Ising model on the centred square lattice, with J₁, J₂′, J₃ and h

The infinite centred square lattice consists of the integer points (x, y), of type A where x + y is even and B where it is odd, with metric R² = x² + y². Each site has a spin σ = ±1, and H = Σ J σᵢσⱼ − Σ h σᵢ, counting each pair once, with couplings labelled by symmetry class.

class | R² | example | pairs per site
1 | 1 | (0,0) to (1,0), A–B | 2
2′ | 2 | (1,0) to (0,1), B–B | 1
3 | 4 | (0,0) to (2,0), A–A | 1

Bound the ground-state energy per site, E₀, for (J₁, J₂′, J₃, h) = (3, 2, 2, 1), (4, 1, 1, 1), (−4, 1, 1, 1), (5, 1, 5, 5), (3, 1, 1, 10) and (3, 2, −1, 6).

With spatial averages M = ⟨σ⟩ and C = ⟨σᵢσⱼ⟩, the energy per site is E = 2J₁C₁ + J₂′C₂′ + J₃C₃ − (1/2)hM_A − (1/2)hM_B. An inequality that holds in every state of a small cluster can be averaged over all the cluster's symmetry images. That makes it a linear constraint on these moments in any configuration, periodic or not. Below, a, b, c, … are the values on a cluster's sites, in order, and brackets give the classes of their pairs. Each step adds a constraint that the last optimum violates, and minimizes E again. The steps were picked from a wider search, with the final certificate known.

For (3, 2, 2, 1), E = −(1/2)M_A − (1/2)M_B + 6C₁ + 2C₂′ + 2C₃. Term by term, E ≥ −11 at the moments (M_A, M_B, C₁, C₂′, C₃) = (1, 1, −1, −1, −1).
On the pair a (0,0), b (2,0) [types AA; in class 3], L₁ = ⟨(1−a)(1−b)⟩ = 1 − 2M_A + C₃ ≥ 0. It was −2 at the last optimum; now linear programming gives E ≥ −21/2 at (0, 1, −1, −1, −1).
On (1,0), (0,1) [types BB; in class 2′], L₂ = ⟨(1−a)(1−b)⟩ = 1 − 2M_B + C₂′ ≥ 0. It was −2; now E ≥ −10 at (0, 0, −1, −1, −1).
On the straight row a (0,0), b (1,0), c (2,0) [types ABA; ab, bc in class 1; ac in 3], ⟨(a+b+c)²⟩ = 3 + 4C₁ + 2C₃ ≥ 1, as the sum is odd, so L₃ = 1 + 2C₁ + C₃ ≥ 0. It was −2; now E ≥ −13/2 at (1, 0, −1, −1, 1).
On (0,0), (1,0), (0,1) [types ABB; ab, ac in 1; bc in 2′], (a+b+c)² ≥ 1 gives L₄ = 1 + 2C₁ + C₂′ ≥ 0. It was −2; now E ≥ −4 at (0, 0, 0, −1, −1).
The certificate is E + 4 = (1/4)L₁ + (1/4)L₂ + (7/4)L₃ + (5/4)L₄ + (1/2)(1 + C₂′), in which no term is negative. From above, a search of periodic cells suggests σ = −1 only at (0,0), (1,0), (1,1), (1,2), with periods (2,2), (2,−2) (8-site 2×2 cell). Per cell 8 of 16, 8 of 8 and 8 of 8 pairs are antiparallel, which matches the optimum, so E₀ = −4.
Relative to the ordering energy (a uniformly random configuration’s energy minus this one’s), 4, the gap went 175%, 163%, 150%, 63%, 0, and dropping one constraint reopens it to 13% (L₁), 13% (L₂), 63% (L₃) or 63% (L₄). For general couplings the multipliers are h/4 on L₁, h/4 on L₂, (4J₃ − h)/4 on L₃, (4J₁ − 4J₃ + h)/4 on L₄ and (2J₂′ + 2J₃ − 2J₁ − h)/2 on (1 + C₂′). Varying J₂′ alone, the proof holds for J₂′ ≥ 3/2.

For (4, 1, 1, 1), E = −(1/2)M_A − (1/2)M_B + 8C₁ + C₂′ + C₃. With L₁ to L₄, E ≥ −7 at (1, 1, −1, 1, 1).
On (0,0), (1,0) [types AB; in class 1], L₅ = ⟨(1−a)(1−b)⟩ = 1 − M_A − M_B + C₁ ≥ 0. It was −2; now E ≥ −6 at (1, −1, −1, 1, 1).
The certificate is E + 6 = L₃ + L₄ + (1/2)L₅ + (7/2)(1 + C₁). Take σ = +1 on type A and σ = −1 on type B. Per cell 4 of 4, 0 of 2 and 0 of 2 pairs are antiparallel, which matches the optimum, so E₀ = −6.
Relative to the ordering energy, 6, the gap went 17%, 0, and dropping one constraint reopens it to 33% (L₃), 33% (L₄) or 17% (L₅). For general couplings the multipliers are 0 on L₁, J₃ on L₃, J₂′ on L₄, h/2 on L₅ and (4J₁ − 4J₂′ − 4J₃ − h)/2 on (1 + C₁). Varying J₂′ alone, the proof holds for 0 ≤ J₂′ ≤ 11/4.

For (−4, 1, 1, 1), E = −(1/2)M_A − (1/2)M_B − 8C₁ + C₂′ + C₃. With L₁ to L₅, E ≥ −10 at (0, 0, 1, −1, −1).
On the sites of L₃, (a−b+c)² ≥ 1 gives L₆ = 1 − 2C₁ + C₃ ≥ 0. It was −2; now E ≥ −17/2 at (1, 0, 1, −1, 1).
On the sites of L₄, (b+c−a)² ≥ 1 gives L₇ = 1 − 2C₁ + C₂′ ≥ 0. It was −2; now E ≥ −7 at (1, 1, 1, 1, 1).
The certificate is E + 7 = (1/4)L₁ + (1/4)L₂ + (3/4)L₆ + (3/4)L₇ + 5(1 − C₁). Take σ = +1 everywhere. Per cell 0 of 4, 0 of 2 and 0 of 2 pairs are antiparallel, which matches the optimum, so E₀ = −7.
Relative to the ordering energy, 7, the gap went 43%, 21%, 0, and dropping one constraint reopens it to 21% (L₆) or 21% (L₇). Dropping just L₁ or L₂ costs nothing. As C₃ = 1 + L₆ − 2(1 − C₁), and C₃ ≤ 1 always, any configuration within ε of E₀ has 1 − (2/5)ε ≤ C₃ ≤ 1.

For (5, 1, 5, 5), E = −(5/2)M_A − (5/2)M_B + 10C₁ + C₂′ + 5C₃. With L₁ to L₇, E ≥ −7 at (1/3, 1/3, −1/3, −1/3, −1/3).
On a (0,0), b (1,0), c (2,0), d (0,1), e (1,1) [types ABABA], add these lines, whose means follow the arrows:
  −(c + e) − 2a → −4M_A
  −2(b + d) → −4M_B
  2(ab + ad + de) + bc + be → 8C₁
  2bd → 2C₂′
  ac → C₃
  ae − ce → 0, in a further class 2, with R² = 2
Over 2⁵ states the least sum is −5, so L₈ = 5 − 4M_A − 4M_B + 8C₁ + 2C₂′ + C₃ ≥ 0. It was −4/3; now E ≥ −34/5 at (1/5, 3/5, −1/5, 1/5, −3/5).
On a (0,0), b (1,0), c (2,0), d (0,1), e (0,2), f (2,2) [types ABABAA], add:
  f − 3(c + e) − 7a → −12M_A
  −6(b + d) → −12M_B
  6(ab + ad) + 2(bc + de) → 16C₁
  6bd → 6C₂′
  3(ac + ae) + cf + ef → 8C₃
  2(be + cd) − 2(bf + df) → 0, in a further class 4, with R² = 5
  ce − af → 0, in a further class 5, with R² = 8
Over 2⁶ states the least sum is −14, so L₉ = 7 − 6M_A − 6M_B + 8C₁ + 3C₂′ + 4C₃ ≥ 0. It was −6/5; now E ≥ −13/2 at (0, 1, 0, 1, −1).
The certificate is E + 13/2 = (10/3)L₃ + (5/12)L₉ + (1/4)(1 − C₂′). Take σ = −1 only where x − y ≡ 0 mod 4 (4-site cell). Per cell 4 of 8, 0 of 4 and 4 of 4 pairs are antiparallel, which matches the optimum, so E₀ = −13/2.
Relative to the ordering energy, 13/2, the gap went 7.7%, 4.6%, 0, and dropping one constraint reopens it to 96% (L₃) or 4.6% (L₉). The simpler choice of σ = +1 on type A and σ = −1 on type B has moments (1, −1, −1, 1, 1), so the certificate's nonzero term is L₉ = 6, and it lies (5/12)·6 = 5/2 above the lower bound.

For (3, 1, 1, 10), E = −5M_A − 5M_B + 6C₁ + C₂′ + C₃. With L₁ to L₉, E ≥ −43/8 at (1/2, 3/8, −1/8, −1/4, 0).
On the sites of L₉, add:
  f − 2(c + e) − 3a → −6M_A
  −3(b + d) → −6M_B
  2(ab + ad) + bc + de → 6C₁
  2bd → 2C₂′
  ac + ae → 2C₃
  be + cd − (bf + df) → 0, in class 4
  ce − af → 0, in class 5
Over 2⁶ states the least sum is −6, so L₁₀ = 3 − 3M_A − 3M_B + 3C₁ + C₂′ + C₃ ≥ 0. It was −1/4; now E ≥ −16/3 at (1/3, 1/3, −1/3, 1/3, −1/3).
The certificate is E + 16/3 = (17/6)L₅ + (1/6)L₈ + (1/6)L₉ + (1/6)L₁₀. Take σ = −1 only where x − y ≡ 0 mod 3 (6-site cell). Per cell 8 of 12, 2 of 6 and 4 of 6 pairs are antiparallel, which matches the optimum, so E₀ = −16/3.
Relative to the ordering energy, 16/3, the gap went 0.78%, 0, and dropping one constraint reopens it to 25% (L₅), 3.1% (L₈) or 0.78% (L₁₀). Dropping just L₉ costs nothing. The simpler choice of σ = −1 only at (1,0), with periods (2,0), (0,2) (4-site √2×√2 cell) has moments (1, 0, 0, −1, 1), so the certificate's nonzero term is L₉ = 2, and it lies (1/6)·2 = 1/3 above the lower bound.

For (3, 2, −1, 6), E = −3M_A − 3M_B + 6C₁ + 2C₂′ − C₃. With L₁ to L₁₀, E ≥ −6 at (1, 0, 0, −1, 1).
The certificate is E + 6 = (1/4)L₂ + (7/4)L₄ + (5/2)L₅ + (1/2)(1 − M_A) + (1 − C₃). Take σ = −1 only at (1,0), with periods (2,0), (0,2) (4-site √2×√2 cell). Per cell 4 of 8, 4 of 4 and 0 of 4 pairs are antiparallel, which matches the optimum, so E₀ = −6.
As C₁ = −(1/4)L₂ + (1/4)L₄ + (1/2)L₅ − (1/2)(1 − M_A), any configuration within ε of E₀ has −ε ≤ C₁ ≤ (1/5)ε.

The searches whose results were kept took 0.6 s.